Effective mass along ∇z from the ground state's density, in an orthorhombic lattice with space group Pmna

In the infinite continuum, H = −∇² + (∇²√ρ)/√ρ has ground state √ρ, where

ρ = 1 + 0.25 C₁ + 0.6 C₂ − 0.6 C₃
C₁ = cos y
C₂ = cos x cos z
C₃ = sin y sin z

The coordinates are the phases of the reciprocal basis vectors, in which ∇² = ∂x² + 1.5∂y² + 2∂z². For small k along ∇z the lowest band is φ|k|². Bound φ = m/m*, which is also a mean-field condensate's superfluid fraction at this density.

Bounds are rounded outwards (lower ones down, upper ones up). Percentages come from the printed numbers.

For periodic u, the state √ρ exp(iκ(z + u)) has energy κ²J, where J = ⟨ρ|∇(z + u)|²⟩ is a mean over the cell. The best u is exact to order κ², so φ = min J/2. Subdividing the cell proves 0.08 ≤ ρ ≤ 1.92, so φ ≥ 0.08. By Cauchy–Schwarz, any conserved current also gives a lower bound. A uniform one gives φ ≥ 1/⟨1/ρ⟩ ≥ 0.70, and straight streamlines (Leggett) the mean of each line's harmonic mean, φ ≥ 0.78. At fixed z, ρ averages to 1, so no u(z) improves on φ ≤ 1.

Any u has a residual r = ∇·ρ∇(z + u), and correcting it would lower J by exactly ⟨r (−∇·ρ∇)⁻¹ r⟩. Replacing ρ there by its extremes puts the minimum between J − R/0.08 and J − R/1.92, where R = ⟨r (−∇²)⁻¹ r⟩. These nine waves are needed, with −∇²f = tf:

wave | t | mean square
f₁ = cos x sin z | 3 | 1/4
f₂ = sin y cos z | 3.5 | 1/4
f₃ = cos x sin y | 2.5 | 1/4
f₄ = cos x cos y sin z | 4.5 | 1/8
f₅ = sin 2y cos z | 8 | 1/4
f₆ = sin 2z | 8 | 1/2
f₇ = cos x sin y cos 2z | 10.5 | 1/8
f₈ = cos 2x sin 2z | 12 | 1/4
f₉ = cos 2y sin 2z | 14 | 1/4

∇z·∇C₁ = 0, ∇z·∇C₂ = −2 f₁ and ∇z·∇C₃ = 2 f₂. So u = 0 has r = −1.2 f₁ − 1.2 f₂ and R = 1.2²×(1/4)/3 + 1.2²×(1/4)/3.5 ≈ 0.2229, giving −0.40 ≤ φ ≤ 0.95, which gains nothing from below. Next vary u in f₁ and f₂.

−∇·(C₁∇f₁) = 3 f₄
−∇·(C₂∇f₁) = f₆ + (3/2) f₈
−∇·(C₃∇f₁) = (1/2) f₃ − (5/2) f₇
−∇·(C₁∇f₂) = (5/2) f₅
−∇·(C₂∇f₂) = (3/4) f₃ + (11/4) f₇
−∇·(C₃∇f₂) = f₆ − (7/4) f₉

With coefficients c₁ and c₂, J = 2 + 0.6 c₁ + 0.6 c₂ + 0.75 c₁² + 0.875 c₂². Near its minimum, u = −0.4 f₁ − 0.34 f₂ has J ≈ 1.777 and
r = −0.01 f₂ + 0.033 f₃ + 0.3 f₄ + 0.2125 f₅ + 0.036 f₆ + 1.161 f₇ + 0.36 f₈ + 0.357 f₉.
Then R ≈ 0.02513 (its largest parts being 64% from f₇, 11% from f₈ and 9.9% from f₄), so 0.73 ≤ φ ≤ 0.89. The best u has the symmetry of ∇z·∇ρ, and all such waves up to a cutoff give:

symmetrized waves in u | J/2 ≤ | φ ≥ | φ ≤ | width/(1 − φ) | time
3 with t ≤ 3.5 | 0.89 | 0.73 | 0.89 | 123% | 0.7 ms
8 with t ≤ 8 | 0.89 | 0.74 | 0.89 | 115% | 0.6 ms
18 with t ≤ 14 | 0.874 | 0.844 | 0.873 | 22% | 0.6 ms
40 with t ≤ 24.5 | 0.872 | 0.858 | 0.872 | 11% | 0.7 ms
90 with t ≤ 42 | 0.8704 | 0.8673 | 0.8703 | 2.3% | 1 ms
199 with t ≤ 72.5 | 0.86999 | 0.86940 | 0.86997 | 0.44% | 4 ms
440 with t ≤ 123.5 | 0.869902 | 0.869830 | 0.869899 | 0.053% | 12 ms
627 with t ≤ 156.5 | 0.869893 | 0.869869 | 0.869892 | 0.018% | 24 ms

So 1.149567 ≤ m*/m ≤ 1.149599. Second order in ρ − 1 gives 1 − 0.2229/2, which is provably too high, by about 14% of 1 − φ. Along ∇x, φ lies in [0.966, 0.967], so that direction is lighter. Along ∇y, φ lies in [0.920, 0.921], so that direction is lighter.

Changing the modulation gives:

ρ | second order | certified φ
1 + 0.125 C₁ + 0.3 C₂ − 0.3 C₃ | 0.972 | [0.971, 0.972]
1 + 0.6 C₂ − 0.6 C₃ | 0.889 | [0.874, 0.875]
1 + 0.25 C₁ − 0.6 C₃ | 0.949 | [0.944, 0.945]
1 + 0.25 C₁ + 0.6 C₂ | 0.940 | [0.934, 0.935]